The magnetization curve of the spin-(1, 5/2) Heisenberg chain

Each cell n ∈ ℤ has spins aₙ and bₙ of lengths 1 and 5/2 (ħ = 1), and

H = H₀ − h Sᶻ_total, with H₀ = Σₙ [aₙ·bₙ + bₙ·aₙ₊₁].

Bound M, the ground state's Sᶻ per cell, for h ≥ 0.

Bounds on energies, M and h are rounded outwards (lower ones down, upper ones up). Widths come from the printed bounds.

Let e(h) be the ground-state energy per cell. At h = 3, the translates of

K = 0.75 a₁·b₁ + 0.25 a₂·b₂ + b₁·a₂ − 1.5 aᶻ₁ − 1.5 aᶻ₂ − 2.75 bᶻ₁ − 0.25 bᶻ₂

add up to H. The lowest sectors of K begin at −9.766 for total Sᶻ = 1 (43 states), −10.156 for 2 (36), −10.520 for 3 (27) and −10.394 for 4 (18). So e(3) ≥ −10.520.

Below, L ≤ e comes in the same way from clusters of up to six spins, with optimized weights. These are separate certificates, which are not printed, and L(3) = −10.431 improves on the bound from K. A matrix-product state with ⟨H₀⟩ ≤ ε and magnetization m (both rounded safely) gives e ≤ U = ε − hm, rounded up. Reversing all spins shows that M ≥ 0 for h > 0. A ground state at h is a trial state at h′, so (h′ − h)M ≤ U(h) − L(h′), and the best h′ on each side gives the last column. A cluster certificate proves M = 3.5 for h > 7.001.

h | ε | m | U | L | proved M
0 | −5.9132 | 1.5 | −5.9132 | −5.955 | within ±1.51
0.6 | −5.9132 | 1.5 | −6.8132 | −6.83 | 1.430 to 1.508
1.2 | −5.9132 | 1.5 | −7.7132 | −7.729 | 1.472 to 1.510
1.8 | −5.9132 | 1.5 | −8.6132 | −8.629 | 1.486 to 1.515
2.4 | −5.9132 | 1.5 | −9.5132 | −9.53 | 1.490 to 1.523
3 | −5.9132 | 1.5 | −10.4132 | −10.431 | 1.493 to 1.545
3.6 | −5.9132 | 1.5 | −11.3132 | −11.34 | 1.49 to 1.75
4.2 | −4.6627 | 1.8164 | −12.2915 | −12.358 | 1.58 to 2.10
4.8 | −3.2059 | 2.1402 | −13.4788 | −13.549 | 1.86 to 2.41
5.4 | −1.552 | 2.4644 | −14.8597 | −14.924 | 2.18 to 2.71
6 | 0.2586 | 2.7817 | −16.4316 | −16.485 | 2.51 to 3.01
6.6 | 2.3425 | 3.1123 | −18.1986 | −18.234 | 2.85 to 3.34
7.2 | 5 | 3.5 | −20.2 | −20.2 | 3.5

The trial energy −5.9132 − 1.5h exceeds L(0) by at most 0.0418 and L(3.6) by at most 0.0268, so 1.5 − 0.0418/h ≤ M ≤ 1.5 + 0.0268/(3.6 − h) in between. For 0.9 ≤ h ≤ 2.7, this keeps M within 1.453 to 1.530, where 3/2 is 3/7 of saturation. The trial state at h = 0 has, averaged over n, ⟨aᶻₙ⟩ = −0.804, ⟨bᶻₙ⟩ = 2.304, ⟨aₙ·bₙ⟩ = −2.957 and ⟨bₙ·aₙ₊₁⟩ = −2.957.

At h = 1.8, the rows 0.6 and 3 give (−6.83 + 8.6132)/1.2 ≤ M ≤ (−8.6132 + 10.431)/1.2. That interval depends on the cluster (a run of sites in the order a₁, b₁, a₂, …) as follows. The row a₁…b₂ beats the −10.520 of K on the same cluster, because K has simple weights in place of the optimal ones.

best of up to three clusters of each length, by the sum of both L | L(0.6) | L(3) | M(1.8) | width, as a part of saturation | time
b₁a₂b₂ | −6.964 | −10.921 | 1.37 to 1.93 | 16% | 0.08 s
a₁…b₂ | −6.901 | −10.503 | 1.42 to 1.58 | 4.6% | 0.2 s
b₁…b₃ | −6.831 | −10.45 | 1.485 to 1.531 | 1.3% | 0.5 s
first table (up to 6 spins) | −6.83 | −10.431 | 1.486 to 1.515 | 0.83% | 2 s

The rounded table can't prove an exactly flat plateau, but it limits how wide one can be. A state of magnetization M has ⟨H₀⟩ ≥ L + hM for every row of the first table. To be a ground state it must lie at or below every trial energy, which is possible only between the fields listed here for chosen values of M.

M | ⟨H₀⟩ ≥ | lowest h | highest h
1/2 | −5.955 | 0 | (−5.9132 + 5.955)/(1.5 − 0.5) ≤ 0.05
3/2 | −5.929 | 0 | (−4.6627 + 5.929)/(1.8164 − 1.5) ≤ 4.01
5/2 | −1.424 | (−1.424 + 3.2059)/(2.5 − 2.1402) ≥ 4.95 | (0.2586 + 1.424)/(2.7817 − 2.5) ≤ 5.98